Contact forces on a line: energy bounds for ABCD with masses 2 : 1 : 1 : 6

Particles on a continuous line, at zero total momentum, have H = Σpᵢ²/2mᵢ − Σgᵢⱼ δ(xᵢ − xⱼ), with ħ = 1, masses m_A = 2, m_B = 1, m_C = 1 and m_D = 6, and couplings g_AB = 3, g_AC = 3, g_AD = 2, g_BC = −1, g_BD = 1 and g_CD = 1. Bound the bottom E of the spectrum of ABCD, and test its stability.

Bounds given as decimals are rounded outwards (lower ones down, upper ones up), and decimal values of ε down. Percentages come from the printed numbers.

Pairs. If the kinetic energy is shared out as Σaᵢⱼpᵢⱼ², with pᵢⱼ conjugate to xᵢ − xⱼ, each attractive pair contributes at least −g²/4a. With μ the reduced mass, the naive a = 1/(6μ) drops the pairs' overall motion, and Hall and Post's a = (mᵢ + mⱼ)/(2μΣm) does not. Their optimized version also mixes spectators' momenta into each pᵢⱼ (particles are numbered alphabetically). Percentages are gaps to the best upper bound, relative to its size.
The attractive pairs AB, AC, AD, BD and CD get a = (1/4, 1/4, 1/9, 7/36, 7/36) and E ≥ −9 − 9 − 9 − 9/7 − 9/7 = −207/7 (149%), or a = (9/40, 9/40, 4/15, 49/120, 49/120) and E ≥ −10 − 10 − 15/4 − 30/49 − 30/49 ≥ −24.98 (110%). With p₁₂ = (p₁ − p₂)/2 + (25/78)p₃ + (7/26)p₄, p₁₃ = (p₁ − p₃)/2 + (25/78)p₂ + (7/26)p₄, p₁₄ = (p₁ − p₄)/2, p₂₄ = (p₂ − p₄)/2 − (7/26)p₁ − (25/78)p₃ and p₃₄ = (p₃ − p₄)/2 − (7/26)p₁ − (25/78)p₂, the shares can be a = (0.5606, 0.5606, 0.2544, 0.1800, 0.1800), rounded down, and E ≥ −14.74 (24%).

Orderings. Cut space into the orderings of the particles, and split each contact's g into shares y and y′ for the two orderings that meet there. In one ordering, give the particles numbers u that step up by y from left to right. Completing the squares |∂ᵢΨ + 2mᵢuᵢΨ|², with Σmu shifted to 0, absorbs those shares and leaves the energy ε = −2[Σmu² − (Σmu)²/Σm], so E ≥ min ε. One choice is y = g/2. Another is Barta's, 2mᵢuᵢ = −∂ᵢ ln ψ for ψ = exp(−Σκᵢⱼ|xᵢ − xⱼ|) with κ = μg, and then ε is ψ's local energy. Mirror images are counted together.
Here κ = 2 (AB), 2 (AC), 3 (AD), −1/2 (BC), 6/7 (BD) and 6/7 (CD).
ordering | ε for y = g/2 | 2mu from ψ | its ε
ABCD | −141/20 | −7, 23/14, 9/14, 33/7 | −15.66
ABDC | −69/5 | −7, 23/14, 3, 33/14 | −17.13
ACBD | −141/20 | −7, 23/14, 9/14, 33/7 | −15.66
ACDB | −69/5 | −7, 23/14, 3, 33/14 | −17.13
ADBC | −81/20 | −7, 9/7, 47/14, 33/14 | −20.81
ADCB | −81/20 | −7, 9/7, 47/14, 33/14 | −20.81
BACD | −141/5 | −33/14, −3, 9/14, 33/7 | −7.09
BADC | −69/5 | −33/14, −3, 3, 33/14 | −8.56
BCAD | −321/20 | −33/14, −47/14, 1, 33/7 | −10.52
BDAC | −69/5 | −33/14, −3, 3, 33/14 | −8.56
CABD | −141/5 | −33/14, −3, 9/14, 33/7 | −7.09
CBAD | −321/20 | −33/14, −47/14, 1, 33/7 | −10.52
Halving is limited by BACD, where u = (0, 3/2, 3, 7/2) and E ≥ −2[87 − 27²/10] = −141/5 (137%). Barta's choice is limited by ADBC, and gives E ≥ −20.81 (75%).

Best shares. Maximizing min ε, with y + y′ ≥ g at each contact, is a convex problem, whose solution is rounded here. The last column compares its multipliers with the orderings' probabilities in the best one-term trial state, each rounded so that they add up to 1.
ordering | y | ε | probability
ABCD | 2.18, −0.5, 0.24 | −12.08 | 0.036 / 0.035
ABDC | 2.02, −0.29, 0.76 | −12.14 | 0.083 / 0.068
ACBD | 2.18, −0.5, 0.24 | −12.08 | 0.036 / 0.035
ACDB | 2.02, −0.29, 0.76 | −12.14 | 0.083 / 0.068
ADBC | 1.38, 1.29, −0.5 | −12.11 | 0.091 / 0.069
ADCB | 1.38, 1.29, −0.5 | −12.11 | 0.091 / 0.069
BACD | 0.82, 1.38, −0.02 | −12.15 | 0.066 / 0.082
BADC | 0.98, 1, 1.02 | −12.17 | 0.147 / 0.162
BCAD | −0.5, 1.62, 0.62 | −12.18 | 0.077 / 0.084
BDAC | 1.02, 1, 0.98 | −12.17 | 0.147 / 0.162
CABD | 0.82, 1.38, −0.02 | −12.15 | 0.066 / 0.082
CBAD | −0.5, 1.62, 0.62 | −12.18 | 0.077 / 0.084
So E ≥ −12.18, and with six decimals in y, E ≥ −12.15 (2.2%, 0.07 s).

Upper bounds. The state exp(−Σ c × gap between neighbours) is continuous if each rate c depends only on the two groups that the gap separates, and an ordering then has weight Π1/c, as does its mirror image.
Barta's ψ has c = 7 (A|BCD), 33/14 (B|ACD), 33/14 (C|ABD), 33/7 (D|ABC), 75/14 (AB|CD), 75/14 (AC|BD) and 40/7 (AD|BC), and the weighted mean of its unrounded ε gives E ≤ −11.47. Rates (6.4, 2.7, 2.7, 5.3, 5.7, 5.7, 5.6) give −11.73, and a sum of six such terms gives −11.89 (4.6 s).

Result. The same method bounds the fragments, whose energies are the break-up thresholds. For the whole cluster, −12.15 ≤ E ≤ −11.89. The thresholds obey E(ABD) ≥ −8.08, E(ACD) ≥ −8.08, E(ABC) ≥ −5.34 and E(BD) + E(AC) ≥ −3.43, and the rest are no lower than the last, so ABCD is stable by at least 3.8.